The Hartree–Fock weight in the thionine cation, from energy moments

The thionine cation, C₁₂H₁₀N₃S⁺, has the SMILES Nc1ccc2nc3ccc(N)cc3[s+]c2c1, whose order numbers its heavy atoms. It is held planar, with these (y, z) in Å and their images under y → −y: N1 (−5.00, 0.90), C2 (−3.76, 0.37), C3 (−3.60, −1.05), C4 (−2.35, −1.60), C5 (−1.18, −0.78), N6 (0, −1.41), C12 (2.62, 1.20), C13 (1.35, 0.65), S14 (0, 1.70), H on N1 (−5.83, 0.32), H on N1 (−5.15, 1.90). The other hydrogens lie on the outer bisectors, with C–H = 1.09 Å. Ĥ is the Coulomb Hamiltonian of 6 of its 18 valence π electrons (112 electrons in all are frozen) in 10 orbitals: π₇² π₈² π₉² of Hartree–Fock (RHF) in 6-31G, and the 7 virtual π combinations closest to the STO-3G space. Its rounded integrals define a finite-basis problem, not the continuum one. Energies are in mEh, with totals counted from E(RHF) = −1020.618 Eh. The Fock levels are π₇ −505, π₈ −446 (30% on S14), π₉ −410 (17% each on C5 and C7), π₁₀ −89 (27% on N6), π₁₁ 48 (17% each on C13 and C15), π₁₂ 89 (18% each on C4 and C8), π₁₃ 101 (14% each on C4 and C8), π₁₄ 160 (18% on N6), π₁₅ 288 (12% each on C10 and C2) and π₁₆ 330 (12% each on C5 and C7). Percentages are uncertified weights of orbitals on atoms and, below, of vectors in excitations i → a of the RHF determinant (only the largest are listed).

ψ is the lowest of 2510 ¹A₁ states (in C₂v), with energy E₀. Bound w = |⟨Φ|ψ⟩|², for the RHF determinant Φ, from its Lanczos coefficients a_k (diagonal) and b_k, which encode its energy moments, and a sharp floor under the second level. Bounds are rounded outwards. Widths are taken from the printed bounds; other table entries, intermediate steps and diagnostics use unrounded values.

As exceptions, (V/D)², the share of the variance and the share of the slack come from the printed numbers.

The second ¹A₁ level (87% π₈ → π₁₀), rounded down, is β = 159. A verified Cholesky factorization of Ĥ − β plus a rank-one term proves that only ψ lies below it (this step needs the whole matrix, and is not timed below). So w is Φ's whole weight below 159. These are the heaviest excitations in ψ, each with the norm V and mean energy D of its part of ĤΦ, and the first-order weight (V/D)² (all uncertified):
excitation | coupling V | energy D | (V/D)² | weight in ψ
π₉² → π₁₀² | 35 | 390 | 0.0081 | 0.0057
π₈ π₉ → π₁₀ π₁₁ | 30 | 535 | 0.0031 | 0.0033
π₇ π₉ → π₁₀ π₁₁ | 38 | 636 | 0.0036 | 0.0032
π₉² → π₁₁² | 36 | 616 | 0.0034 | 0.0027
π₇² → π₁₀² | 35 | 608 | 0.0033 | 0.0023

Their V² make up 24% of the variance, b₁² = 160.19². With a₁ = 0, Cantelli's inequality gives w ≥ 159²/(159² + 160.19²) ≈ 0.496. Next, a₂ = 911.94, so the Ritz values are 455.97 ∓ √(455.97² + 160.19²) = −27.32 and 939.26. As E₀ is below the first, averaging (Ĥ − 939.26)² in Φ gives w ≤ (160.19² + 939.26²)/966.58² ≈ 0.972 (Gauss). For the other side, the pivots of the Lanczos matrix minus β start from d₁ = −159, with d₂ = 911.94 − 159 + 160.19²/159 = 914.3. Closing the chain with a* = β + b₂²/d₂ = 159 + 352.45²/914.3 = 294.9 makes β an eigenvalue, with the levels −43.6, 159 and 1091.4 (Gauss–Radau) and the lowest eigenvector (1, −0.2722, 0.2834). No spectrum with these moments has less weight below β (Chebyshev–Markov–Stieltjes), so w ≥ 1/(1 + 0.2722² + 0.2834²) ≈ 0.866.

Repeating this for 10 steps (51 ms to find a_k and b_k), the lowest levels also enclose E₀ (Lehmann, Ritz). The last column uses the uncertified w = 0.95660:
k | a_k | b_k | d_k | a* | E₀ ≥ | E₀ ≤ | w ≥ | w ≤ | width/(1 − w)
1 | 0 | 160 | −159 | −2 | −161.4 | 0 | 0.496 | 1 | 12
2 | 912 | 352 | 914 | 295 | −43.7 | −27.3 | 0.866 | 0.972 | 2.4
3 | 1319 | 618 | 1024 | 532 | −33.7 | −30.1 | 0.934 | 0.964 | 0.69
4 | 1588 | 775 | 1057 | 727 | −32.0 | −30.8 | 0.949 | 0.961 | 0.28
5 | 1801 | 992 | 1074 | 1075 | −31.52 | −31.09 | 0.9538 | 0.9588 | 0.12
6 | 2160 | 1030 | 1085 | 1137 | −31.39 | −31.20 | 0.9553 | 0.9578 | 0.058
7 | 2133 | 999 | 996 | 1161 | −31.337 | −31.261 | 0.9559 | 0.9572 | 0.030
8 | 2232 | 997 | 1071 | 1087 | −31.317 | −31.285 | 0.95628 | 0.95685 | 0.013
9 | 2218 | 1024 | 1131 | 1086 | −31.309 | −31.295 | 0.95644 | 0.95671 | 0.0062
10 | 2195 | 916 | 1109 | 916 | −31.3039 | −31.2989 | 0.95652 | 0.95664 | 0.0028

At k = 3, 75% of the slack is in the lower bound, whose spectrum puts 0.037 at 159. The true second level has 8.7×10⁻⁶, and the heaviest excited levels have 0.0052 at 205 (52% π₇ → π₁₀), 0.0023 at 568 (20% π₇ π₉ → π₁₀ π₁₁) and 0.0037 at 690 (8.7% π₈ π₉ → π₁₂ π₁₄), uncertified. Lowering β to 64 or 7 would leave w ≥ 0.871 or 0.600. Knowing E₀ = −31.30 would give Eckart's w ≥ 159/190.30 ≈ 0.835, and Gordon's w ≤ 1/(1 + (31.30/160.19)²) ≈ 0.964, and then [0.943, 0.959] at k = 2, [0.9537, 0.9576] at k = 3 and [0.9557, 0.9571] at k = 4.